Vibrational levels v = 0 to 3 of ²⁴Mg²⁰⁹Bi

The ⁴Σ⁻ state of ²⁴Mg²⁰⁹Bi, not rotating and with electron spin ignored, is modelled in cm⁻¹ on the whole line by

H = −1.763 d²/dx² + V, V = 4236y² + 420y³ − 270y⁴ − 300y⁵ + 80y⁶, y = 1 − e⁻ˣ < 1.

Here x = 1.5(r − 2.981) for a bond length r in Å, and the reduced mass 21.516 u gives the kinetic coefficient K = 1.763. V was fitted to B3LYP/def2-TZVPP energies from 2.66 to 3.58 Å (rms error 0.5 cm⁻¹ about its unrounded minimum) and made to keep a single well outside that range; the rounded numbers define H.

Enclose the eigenvalues E₀ < … < E₃. Could a single Morse curve have these 4 levels? All claims are about this model, not about experiment.

Bounds, including derived ones and any figure marked "at least", are rounded outwards (lower ones down, upper ones up). Unless stated otherwise, widths and differences come from the printed numbers.

A lower bound on E₃ from a trial function needs one on E₄ first. The Morse curve M = 4020(y + 0.012)² − 9 lies under V, since V − M ≈ 8.421 − 96.48y + 216y² + 420y³ − 270y⁴ − 300y⁵ + 80y⁶ is never negative for y ≤ 1 (Sturm's theorem). Its levels, 170.3922(v + ½) − 1.763(v + ½)² − 9, are lower bounds by the min–max principle: E₀ ≥ 75.7, E₁ ≥ 242.6, E₂ ≥ 405.9, E₃ ≥ 565.7 and E₄ ≥ 722.0.

As trial functions take φ_v = exp(−(48.5 − v)x − 48.8e⁻ˣ) L_v^(97 − 2v)(97.6e⁻ˣ), with L a Laguerre polynomial. They are the eigenfunctions of a Morse curve close to 4198.5(y + 0.0041)², and their mean energies ε and variances σ² are rational. Kato's inequalities, ε − σ²/(β − ε) ≤ E_v ≤ ε + σ²/(ε − α) for E_(v−1) ≤ α < ε < β ≤ E_(v+1), pass each level's best bound so far to its neighbour. Going down, the first step is 583.9963 − 21.854/(722.0 − 583.9963) for E₃. Going up from E₀ ≤ 85.959, the first step is 255.3533 + 10.50/169.3943 for E₁.

v | ε | σ² | lower | upper
0 | 85.9589 | 5.999 | 85.923 | 85.959
1 | 255.3533 | 10.50 | 255.290 | 255.416
2 | 421.3756 | 10.96 | 421.308 | 421.442
3 | 583.9963 | 21.854 | 583.837 | 584.131

Lehmann's method uses all functions at once: if (H − λ)(H − 722.0) is negative on a j-dimensional space, at least j levels lie between λ and 722.0, and as at most 4 lie below that, E_(4−j) > λ. Take exp(−(45.5 + k)x − 48.8e⁻ˣ) for k = 0, …, N − 1, which span φ₀ to φ₃ at N = 4. With Ritz values from above, the widths, in parts per million of the fundamental (169.4 cm⁻¹), are as follows. The first row is the table above, and the others are taken before rounding. Only the first row's time includes optimizing the exponents.

functions | E₀ | E₁ | E₂ | E₃ | time
one each | 210 | 740 | 790 | 1700 | 400 ms
N = 4 | 3.8 | 42 | 170 | 880 | 7 ms
N = 8 | <0.001 | <0.001 | 0.0072 | 0.62 | 8 ms
N = 12 | <0.001 | <0.001 | <0.001 | <0.001 | 10 ms

Combining the same 4 functions divides the width by 55 for E₀, and by 1.9 for E₃. For v = 1, ε is provably below E_v (by 0.0086), so the mean alone would have been a false upper bound. The best of these enclosures for ²⁴Mg²⁰⁹Bi, rounded outwards, are:

v | E_v | E_v − 2E_(v−1) + E_(v−2)
0 | [85.92868, 85.92869] | –
1 | [255.36189, 255.36190] | –
2 | [421.37066, 421.37067] | [−3.42446, −3.42442]
3 | [583.94036, 583.94037] | [−3.43909, −3.43905]

A Morse spectrum has equal second differences, so these levels are not one. Extrapolating it from the lowest three gives 3E₂ − 3E₁ + E₀ for v = 3. That lies in [583.95496, 583.95503], and is too high by at least 0.014 cm⁻¹.

Gaps and ratios use the printed bounds unless stated. Intermediate decimals and uncertified values are each rounded from full precision.